A spin glass with local fields on the square-octagon lattice, repeating every 16 sites

The infinite square-octagon lattice consists of the integer points (x, y) with exactly one coordinate divisible by 3, with metric R² = x² + y². Spins σ = ±1 have H = −Σ J σσ′ − Σ η σ, with bonds on the pairs at R² = 1 and those at 2. The couplings have periods (6,0) and (0,6). A cell's sites are a (1,0), b (2,0), c (4,0), d (5,0), e (0,1), f (3,1), g (0,2), h (3,2), i (1,3), j (2,3), k (4,3), l (5,3), m (0,4), n (3,4), o (0,5), p (3,5). Two letters name a bond, which may cross into the next cell. Unless listed, J = 1 and η = 0.

Sample 1: J = −1 on ab, bf, cf, kl; η = 1 on c, i; η = −2 on p; η = 2 on d, h.
Sample 2: J = −1 on ab, cd; η = −1 on j; η = 1 on n, o; η = −2 on a, e, h; η = 2 on g.
Sample 3: J = −1 on ab, cp, fh, kl, lm, np; η = 1 on h, l; η = −2 on a, d, g, i, n.
Sample 4: J = −1 on ae, bf; η = −1 on k, o; η = 1 on d, i; η = 2 on n.

Bound each sample's ground-state energy per cell, E₀, over all configurations of the infinite lattice.

Per cell, E = −S + 2W, where S is the sum of the strengths |J| and |η|, and W is that sum over the broken (positive) terms. A loop with a negative product of J, or a path [a…b] with a negative product of J and its two end fields, must break one of these terms. If such loops and paths are weighted so that those through each term add to at most its strength, their total weight is at most W. Those tried here repeat no letter, paths have at most 6 terms, and loops must close in the infinite lattice.

Sample 1 has S = 32. Its shortest candidate has 3 terms ([cp]), and the best weights give W ≥ 1. Breaking cp in every cell would pay for it, but gives [cfh] no break. Allowing up to 4, 5, 6, 8 terms (3, 8, 13, 15 candidates) gives 2, 3, 7/2, 4.
The certificate puts weight 1 on [cfh], [dcp], [hklgi], abpnjimo. So E₀ ≥ −32 + 2·4 = −24.
Setting σ = −1 only on b, p breaks cf, cp, kl, np, so W = 4 and E₀ = −24. The shortest loops and paths proved 25% of W. A ground state can break terms with spare strength only at zero density, and here these are ae, bf, de, do, eg, hj, kn, lm, d, p.

Sample 2 has S = 35. Its shortest candidates have 3 terms ([ao], [eg], [jn]), and the best weights give W ≥ 3. Breaking ao, eg, jn in every cell would pay for these, but gives [edo] no break. Allowing up to 4, 5, 6, 8 terms (9, 15, 35, 39 candidates) gives 4, 5, 11/2, 6.
The certificate puts weight 1 on [ao], [eg], [jn], [abfh], [gijh], cdomlknp. So E₀ ≥ −35 + 2·6 = −23.
Setting σ = −1 on the whole cell breaks ab, cd, g, n, o (a single letter is a field), so W = 6 and E₀ = −23. The shortest loops and paths proved 50% of W. Strength is spare on ae, bp, cf, de, gl, hk, im, e.

Sample 3 has S = 36. Its shortest candidate has 3 terms ([gl]), and the best weights give W ≥ 1. Breaking gl in every cell would pay for it, but gives bfcp no break. Allowing up to 4 terms (8 candidates) gives 3.
The certificate puts weight 1 on [gl], bfcp, [hjn]. So E₀ ≥ −36 + 2·3 = −30.
Setting σ = +1 only on b, f, l, p breaks cf, gl, h, so W = 3 and E₀ = −30. The shortest loops and paths proved 33% of W. Strength is spare on ab, ae, ao, cd, de, do, eg, fh, gi, hk, ij, im, kl, kn, lm, mo, np, a, d, g, i, n.

Sample 4 has S = 30. Its shortest candidates have 3 terms ([do], [kn]), and the best weights give W ≥ 2. Breaking do, kn in every cell would pay for these, but gives bfcp no break. Allowing up to 4 terms (5 candidates) gives 4.
The certificate puts weight 1 on [kn], aedo, bfcp, [imo]. So E₀ ≥ −30 + 2·4 = −22.
Setting σ = +1 on the whole cell breaks ae, bf, k, o, so W = 4 and E₀ = −22. The shortest loops and paths proved 50% of W. Strength is spare on ab, cd, eg, fh, gi, gl, hj, hk, ij, jn, kl, lm, np, d, n.

All this took 0.1 s.